Adsorbed layer on the stuffed honeycomb lattice, with V₁, V₁′, V₂, V₃′, ε_A and ε_B

The infinite stuffed honeycomb lattice consists of the integer points (x, y), of type A where x − y is divisible by 3 and B elsewhere, with metric R² = x² + xy + y². Each site has an occupation n = 0 or 1, and H = Σ V nᵢnⱼ, counting each pair once, with couplings labelled by symmetry class. A particle also costs ε_A on type A and ε_B on type B. The particles model adatoms on the top (A) and hollow (B) sites of a close-packed layer, ignoring any lower symmetry of the substrate.

class | R² | example | pairs per site
1 | 1 | (0,0) to (1,0), A–B | 2
1′ | 1 | (1,0) to (0,1), B–B | 1
2 | 3 | (2,0) to (0,1), B–B | 2
3′ | 4 | (−1,0) to (1,0), B–B | 1

Bound the least energy per site E₀ at each coverage θ from 0 to 1, for (V₁, V₁′, V₂, V₃′, ε_A, ε_B) = (12, 11, 2, 8, 10, 0), (8, 6, 1, 2, 7, 0) and (−8, 8, 7, 6, 0, 5).

With spatial averages θ = ⟨n⟩ and P = ⟨nᵢnⱼ⟩, the energy per site is E = 2V₁P₁ + V₁′P₁′ + 2V₂P₂ + V₃′P₃′ + (1/3)ε_A θ_A + (2/3)ε_B θ_B. An inequality that holds in every state of a small cluster can be averaged over all the cluster's symmetry images. That makes it a linear constraint on these moments in any configuration, periodic or not. Below, a, b, c, … are the values on a cluster's sites, in order, and brackets give the classes of their pairs. Coexisting domains of two structures attain the chord between their points (θ, E). Kanamori's method proves a chord to be E₀ by writing E minus the chord as a sum of nonnegative terms. Overall θ = (θ_A + 2θ_B)/3.

For (12, 11, 2, 8, 10, 0), E = (10/3)θ_A + 24P₁ + 11P₁′ + 4P₂ + 8P₃′. A search of periodic cells suggests these structures, with moments (θ_A, θ_B, P₁, P₁′, P₂, P₃′):
I: the empty lattice; (0, 0, 0, 0, 0, 0); θ = 0, E = 0
II: particles only at (1,0), with periods (3,0), (0,3) (9-site √3×√3 cell); (0, 1/6, 0, 0, 0, 0); θ = 1/9, E = 0
III: particles only at (1,0), (0,2), with periods (3,0), (0,3) (9-site √3×√3 cell); (0, 1/3, 0, 0, 1/6, 0); θ = 2/9, E = 2/3
IV: particles only where x − y ≡ 2 mod 3 (3-site cell); (0, 1/2, 0, 0, 1/2, 0); θ = 1/3, E = 2
V: vacancies only at (1,0), (0,1), (2,1), (0,2), with periods (3,0), (0,3) (9-site √3×√3 cell); (1, 1/3, 1/3, 0, 1/6, 0); θ = 5/9, E = 12
VI: vacancies only where x − y ≡ 1 mod 3 (3-site cell); (1, 1/2, 1/2, 0, 1/2, 0); θ = 2/3, E = 52/3
VII: vacancies only at (2,0), (0,1), with periods (3,0), (0,3) (9-site √3×√3 cell); (1, 2/3, 2/3, 1/3, 1/2, 1/3); θ = 7/9, E = 83/3
VIII: vacancies only at (0,1), with periods (3,0), (0,3) (9-site √3×√3 cell); (1, 5/6, 5/6, 2/3, 2/3, 2/3); θ = 8/9, E = 116/3
IX: the full lattice; (1, 1, 1, 1, 1, 1); θ = 1, E = 151/3

Chord I–II is exact, as E = (10/3)θ_A + 24P₁ + 11P₁′ + 4P₂ + 8P₃′ ≥ 0.
On the regular hexagon a (1,0), b (2,0), c (0,1), d (2,1), e (0,2), f (1,2) [types BBBBBB; ab, ac, bd, ce, df, ef in class 1′; ad, ae, bc, bf, cf, de in 2; af, be, cd in 3′], the integer N = a+b+c+d+e+f has ⟨N⟩ = 6θ_B and ⟨N²⟩ = 6θ_B + 12P₁′ + 12P₂ + 6P₃′, so (N−1)(N−2) ≥ 0 gives L₁ = 1 − 6θ_B + 6P₁′ + 6P₂ + 3P₃′ ≥ 0.
Chord II–III is exact, as E − (6θ − 2/3) = (2/3)L₁ + (4/3)θ_A + 24P₁ + 7P₁′ + 6P₃′ ≥ 0.
On the 5-site cluster a (0,−1), b (−1,0), c (0,0), d (1,0), e (0,1) [types BBABB; ac, bc, cd, ce in 1; ab, de in 1′; ad, be in 2; ae, bd in 3′], N = a+b+c+d+e has ⟨N⟩ = θ_A + 4θ_B and ⟨N²⟩ = θ_A + 4θ_B + 8P₁ + 4P₁′ + 4P₂ + 4P₃′, so (N−1)(N−2) ≥ 0 gives L₂ = 1 − θ_A − 4θ_B + 4P₁ + 2P₁′ + 2P₂ + 2P₃′ ≥ 0.
Chord III–IV is exact, as E − (12θ − 2) = 2L₂ + (4/3)θ_A + 16P₁ + 7P₁′ + 4P₃′ ≥ 0.
On (−1,0), (0,0), (1,0) [types BAB; ab, bc in 1; ac in 3′], (a+b+c−1)(a+b+c−2) ≥ 0 gives L₃ = 1 − θ_A − 2θ_B + 2P₁ + P₃′ ≥ 0.
On (0,0), (1,0), (0,1) [types ABB; ab, ac in 1; bc in 1′], (a+b+c−1)(a+b+c−2) ≥ 0 gives L₄ = 1 − θ_A − 2θ_B + 2P₁ + P₁′ ≥ 0.
On the sites of L₂, N = a+b+c+d+e has ⟨N⟩ = θ_A + 4θ_B and ⟨N²⟩ = θ_A + 4θ_B + 8P₁ + 4P₁′ + 4P₂ + 4P₃′, so (N−2)(N−3) ≥ 0 gives L₅ = 3 − 2θ_A − 8θ_B + 4P₁ + 2P₁′ + 2P₂ + 2P₃′ ≥ 0.
On a (1,0), b (2,0), c (0,1), d (1,1), e (2,1), f (0,2) [types BBBABB; ad, bd, cd, de, df in 1; ab, ac, be, cf in 1′; ae, af, bc, ef in 2; bf, ce in 3′], N = a+b+c+d+e+f has ⟨N⟩ = θ_A + 5θ_B and ⟨N²⟩ = θ_A + 5θ_B + 10P₁ + 8P₁′ + 8P₂ + 4P₃′, so (N−2)(N−3) ≥ 0 gives L₆ = 3 − 2θ_A − 10θ_B + 5P₁ + 4P₁′ + 4P₂ + 2P₃′ ≥ 0.
Chord IV–V is exact, as E − (45θ − 13) = (16/3)L₃ + (11/3)L₄ + (2/3)L₅ + (2/3)L₆ + (10/3)P₁′ ≥ 0.
Chord V–VI is exact, as E − (48θ − 44/3) = L₃ + 7L₄ + 2L₅ + (2/3)(1 − θ_A) + 3P₃′ ≥ 0.
On (0,0), (1,0) [types AB; in class 1], L₇ = ⟨(1−a)(1−b)⟩ = 1 − θ_A − θ_B + P₁ ≥ 0.
On (−1,0), (1,0) [types BB; in class 3′], L₈ = ⟨(1−a)(1−b)⟩ = 1 − 2θ_B + P₃′ ≥ 0.
On (1,0), (0,1) [types BB; in class 1′], L₉ = ⟨(1−a)(1−b)⟩ = 1 − 2θ_B + P₁′ ≥ 0.
On a (1,0), b (2,0), c (0,1), d (0,2) [types BBBB; ab, ac, cd in 1′; ad, bc in 2; bd in 3′], N = a+b+c+d has ⟨N⟩ = 4θ_B and ⟨N²⟩ = 4θ_B + 6P₁′ + 4P₂ + 2P₃′, so (N−2)(N−3) ≥ 0 gives L₁₀ = 3 − 8θ_B + 3P₁′ + 2P₂ + P₃′ ≥ 0.
Chord VI–VII is exact, as E − (93θ − 134/3) = 24L₇ + 6L₈ + 5L₉ + 2L₁₀ + (11/3)(1 − θ_A) ≥ 0.
On the sites of L₁, N = a+b+c+d+e+f has ⟨N⟩ = 6θ_B and ⟨N²⟩ = 6θ_B + 12P₁′ + 12P₂ + 6P₃′, so (N−4)(N−5) ≥ 0 gives L₁₁ = 10 − 24θ_B + 6P₁′ + 6P₂ + 3P₃′ ≥ 0.
Chord VII–VIII is exact, as E − (99θ − 148/3) = 24L₇ + 6L₈ + 7L₉ + (2/3)L₁₁ + (17/3)(1 − θ_A) ≥ 0.
On (2,0), (0,1) [types BB; in class 2], L₁₂ = ⟨(1−a)(1−b)⟩ = 1 − 2θ_B + P₂ ≥ 0.
Chord VIII–IX is exact, as E − (105θ − 164/3) = 24L₇ + 8L₈ + 11L₉ + 4L₁₂ + (23/3)(1 − θ_A) ≥ 0.

So at chemical potential μ the ground state has θ = 1/9 for 0 < μ < 6, θ = 2/9 for 6 < μ < 12, θ = 1/3 for 12 < μ < 45, θ = 5/9 for 45 < μ < 48, θ = 2/3 for 48 < μ < 93, θ = 7/9 for 93 < μ < 99 and θ = 8/9 for 99 < μ < 105. A linear program at fixed θ also bounds E₀, starting from the range that the one-site moments leave each term alone (Fréchet's inequalities). The table gives its bound at the θ of II, III, IV, V, VI, VII and VIII as larger clusters are admitted, and the worst gap there, relative to the 52/9 by which VI beats a random arrangement with the same θ, which has E = 208/9.

θ | 1/9 | 2/9 | 1/3 | 5/9 | 2/3 | 7/9 | 8/9 | gap
each term alone (Fréchet) | 0 | 0 | 0 | 56/9 | 46/3 | 27 | 116/3 | 100%
plus L on ≤ 3 sites | 0 | 0 | 0 | 92/9 | 46/3 | 27 | 116/3 | 35%
plus L on ≤ 4 sites | 0 | 0 | 5/6 | 199/18 | 52/3 | 83/3 | 116/3 | 20%
plus L on ≤ 5 sites | 0 | 2/3 | 2 | 12 | 52/3 | 83/3 | 116/3 | 0
plus L on ≤ 6 sites | 0 | 2/3 | 2 | 12 | 52/3 | 83/3 | 116/3 | 0

For (8, 6, 1, 2, 7, 0), E = (7/3)θ_A + 16P₁ + 6P₁′ + 2P₂ + 2P₃′. The candidates are:
I: θ = 0, E = 0
II: θ = 1/9, E = 0
III: θ = 2/9, E = 1/3
IV: θ = 1/3, E = 1
X: particles only at (1,0), (2,0), (0,1), (1,2), with periods (3,0), (0,3) (9-site √3×√3 cell); (0, 2/3, 0, 1/3, 1/2, 1/3); θ = 4/9, E = 11/3
XI: vacancies only at (0,0), (0,1), (1,1), (2,2), with periods (3,0), (0,3) (9-site √3×√3 cell); (0, 5/6, 0, 2/3, 2/3, 2/3); θ = 5/9, E = 20/3
XII: vacancies on type A and particles on type B; (0, 1, 0, 1, 1, 1); θ = 2/3, E = 10
IX: θ = 1, E = 85/3

Chord I–II is exact, as E = (7/3)θ_A + 16P₁ + 6P₁′ + 2P₂ + 2P₃′ ≥ 0.
Chord II–III is exact, as E − (3θ − 1/3) = (1/3)L₁ + (4/3)θ_A + 16P₁ + 4P₁′ + P₃′ ≥ 0.
Chord III–IV is exact, as E − (6θ − 1) = L₂ + (4/3)θ_A + 12P₁ + 4P₁′ ≥ 0.
Chord IV–X is exact, as E − (24θ − 7) = 4L₄ + L₅ + (1/3)θ_A + 4P₁ ≥ 0.
On the centred hexagon a (1,0), b (2,0), c (0,1), d (1,1), e (2,1), f (0,2), g (1,2) [types BBBABBB; ad, bd, cd, de, df, dg in 1; ab, ac, be, cf, eg, fg in 1′; ae, af, bc, bg, cg, ef in 2; ag, bf, ce in 3′], N = a+b+c+2d+e+f+g has ⟨N⟩ = 2θ_A + 6θ_B and ⟨N²⟩ = 4θ_A + 6θ_B + 24P₁ + 12P₁′ + 12P₂ + 6P₃′, so (N−4)(N−5) ≥ 0 gives L₁₃ = 10 − 7θ_A − 24θ_B + 12P₁ + 6P₁′ + 6P₂ + 3P₃′ ≥ 0.
Chord X–XI is exact, as E − (27θ − 25/3) = (1/3)L₃ + 4L₄ + (2/3)L₈ + (1/3)L₁₃ + (10/3)P₁ ≥ 0.
Chord XI–XII is exact, as E − (30θ − 10) = (5/3)L₃ + 6L₄ + (1/3)L₈ + 2L₁₂ + (2/3)P₁ ≥ 0.
Chord XII–IX is exact, as E − (55θ − 80/3) = 16L₇ + 2L₈ + 6L₉ + 2L₁₂ + (2/3)(1 − θ_B) ≥ 0.
So θ = 1/9 for 0 < μ < 3, θ = 2/9 for 3 < μ < 6, θ = 1/3 for 6 < μ < 24, θ = 4/9 for 24 < μ < 27, θ = 5/9 for 27 < μ < 30 and θ = 2/3 for 30 < μ < 55.

For (−8, 8, 7, 6, 0, 5), E = (10/3)θ_B − 16P₁ + 8P₁′ + 14P₂ + 6P₃′. The candidates are:
I: θ = 0, E = 0
XIII: particles only at (0,0), (3,0), (0,1), (1,1), (0,2), (0,3), with periods (2,2), (−2,4) (12-site 2×2 cell); (1, 1/4, 1/4, 1/12, 0, 0); θ = 1/2, E = −5/2
XIV: vacancies only at (1,0), (2,0), (0,1), (2,1), with periods (3,0), (0,3) (9-site √3×√3 cell); (1, 1/3, 1/3, 1/9, 0, 1/9); θ = 5/9, E = −8/3
XV: vacancies only where x − y ≡ 1, 2 mod 6 (6-site cell); (1, 1/2, 1/2, 1/3, 1/6, 0); θ = 2/3, E = −4/3
XVI: vacancies only at (1,0), (0,1), with periods (3,0), (0,3) (9-site √3×√3 cell); (1, 2/3, 2/3, 4/9, 1/3, 4/9); θ = 7/9, E = 22/9
XVII: vacancies only at (0,1), (1,3), with periods (2,2), (−2,4) (12-site 2×2 cell); (1, 3/4, 3/4, 7/12, 1/2, 1/2); θ = 5/6, E = 31/6
VIII: θ = 8/9, E = 73/9
IX: θ = 1, E = 46/3

On the sites of L₇, L₁₄ = ⟨b(1−a)⟩ = θ_B − P₁ ≥ 0.
On the centred triangle a (1,−1), b (1,0), c (2,0), d (0,1) [types BBBB; ab, bc, bd in 1′; ac, ad, cd in 2], N = a−b+c+d has ⟨N⟩ = 2θ_B and ⟨N²⟩ = 4θ_B − 6P₁′ + 6P₂, so N(N−1) ≥ 0 gives L₁₅ = θ_B − 3P₁′ + 3P₂ ≥ 0.
On the sites of L₁₃, N = a+b+c−d+e+f+g has ⟨N⟩ = −θ_A + 6θ_B and ⟨N²⟩ = θ_A + 6θ_B − 12P₁ + 12P₁′ + 12P₂ + 6P₃′, so N(N−1) ≥ 0 gives L₁₆ = θ_A − 6P₁ + 6P₁′ + 6P₂ + 3P₃′ ≥ 0.
Chord I–XIII is exact, as E + 5θ = 6L₁₄ + (2/3)L₁₅ + (5/3)L₁₆ + 2P₂ + P₃′ ≥ 0.
On a (0,−1), b (1,−1), c (−1,0), d (1,0), e (2,0), f (−1,1), g (0,1), k (2,1), l (0,2), m (1,2) [types BBBBBBBBBB], add these lines, whose means follow the arrows:
  −(a + b + c + d + e + f + g + k + l + m) → −10θ_B
  ab + ac + cf + ek + km + lm → 6P₁′
  ad + af + bc + be + bg + cg + df + dk + dl + eg + em + fl + gm + kl → 14P₂
  ag + bf + cd + dm + el + gk → 6P₃′
Over 2¹⁰ states the least sum is −2, so L₁₇ = 1 − 5θ_B + 3P₁′ + 7P₂ + 3P₃′ ≥ 0.
Chord XIII–XIV is exact, as E − (−3θ − 1) = 10L₁₄ + (1/3)L₁₅ + L₁₆ + L₁₇ ≥ 0.
On the sites of L₁, N = a+b+c+d+e+f has ⟨N⟩ = 6θ_B and ⟨N²⟩ = 6θ_B + 12P₁′ + 12P₂ + 6P₃′, so (N−2)(N−3) ≥ 0 gives L₁₈ = 1 − 4θ_B + 2P₁′ + 2P₂ + P₃′ ≥ 0.
On a (2,−2), b (0,−1), c (1,−1), d (3,−1), e (1,0), f (2,0), g (−1,1), k (0,1), l (2,1), m (0,2) [types BBBBBBBBBB], add:
  −(a + b + c + d + f + g + k + l + m) − 2e → −11θ_B
  ab + ad + ae + be + bg + cf + ck + de + dl + eg + el + em + fk + gm + lm → 15P₂
  af + bk + cd + cg + fm + kl → 6P₃′
Over 2¹⁰ states the least sum is −3, so L₁₉ = 3 − 11θ_B + 15P₂ + 6P₃′ ≥ 0.
Chord XIV–XV is exact, as E − (12θ − 28/3) = 16L₁₄ + (4/9)L₁₅ + (14/3)L₁₈ + (2/9)L₁₉ + 4(1 − θ_A) ≥ 0.
On (2,0), (0,1), (1,2) [types BBB; all pairs in class 2], (a+b+c−1)(a+b+c−2) ≥ 0 gives L₂₀ = 1 − 3θ_B + 3P₂ ≥ 0.
On the sites of L₁, N = a+b+c+d+e+f has ⟨N⟩ = 6θ_B and ⟨N²⟩ = 6θ_B + 12P₁′ + 12P₂ + 6P₃′, so (N−3)(N−4) ≥ 0 gives L₂₁ = 2 − 6θ_B + 2P₁′ + 2P₂ + P₃′ ≥ 0.
On the sites of L₁₉, add:
  −3(a + b + c + d + f + g + k + l + m) − 4e → −31θ_B
  ab + ad + ae + be + bg + cf + ck + de + dl + eg + el + em + fk + gm + lm → 15P₂
  af + bk + cd + cg + fm + kl → 6P₃′
Over 2¹⁰ states the least sum is −13, so L₂₂ = 13 − 31θ_B + 15P₂ + 6P₃′ ≥ 0.
Chord XV–XVI is exact, as E − (34θ − 24) = 16L₁₄ + (1/3)L₂₀ + 4L₂₁ + (1/3)L₂₂ + (34/3)(1 − θ_A) ≥ 0.
On the sites of L₁₇, add:
  −4(a + b + c + e + f + k + l + m) − 5(d + g) → −42θ_B
  ab + ac + cf + ek + km + lm → 6P₁′
  ad + af + bc + be + bg + cg + df + dk + dl + eg + em + fl + gm + kl → 14P₂
  ag + bf + cd + dm + el + gk → 6P₃′
Over 2¹⁰ states the least sum is −18, so L₂₃ = 9 − 21θ_B + 3P₁′ + 7P₂ + 3P₃′ ≥ 0.
Chord XVI–XVII is exact, as E − (49θ − 107/3) = (2/3)L₁₁ + (2/3)L₁₂ + 16L₁₄ + (4/3)L₂₃ + (49/3)(1 − θ_A) ≥ 0.
Chord XVII–VIII is exact, as E − (53θ − 39) = 2L₈ + (4/3)L₁₁ + 6L₁₂ + 16L₁₄ + (53/3)(1 − θ_A) ≥ 0.
Chord VIII–IX is exact, as E − (65θ − 149/3) = 6L₈ + 8L₉ + 14L₁₂ + 16L₁₄ + (65/3)(1 − θ_A) ≥ 0.
So θ = 1/2 for −5 < μ < −3, θ = 5/9 for −3 < μ < 12, θ = 2/3 for 12 < μ < 34, θ = 7/9 for 34 < μ < 49, θ = 5/6 for 49 < μ < 53 and θ = 8/9 for 53 < μ < 65.

The searches whose results were kept took 2 s.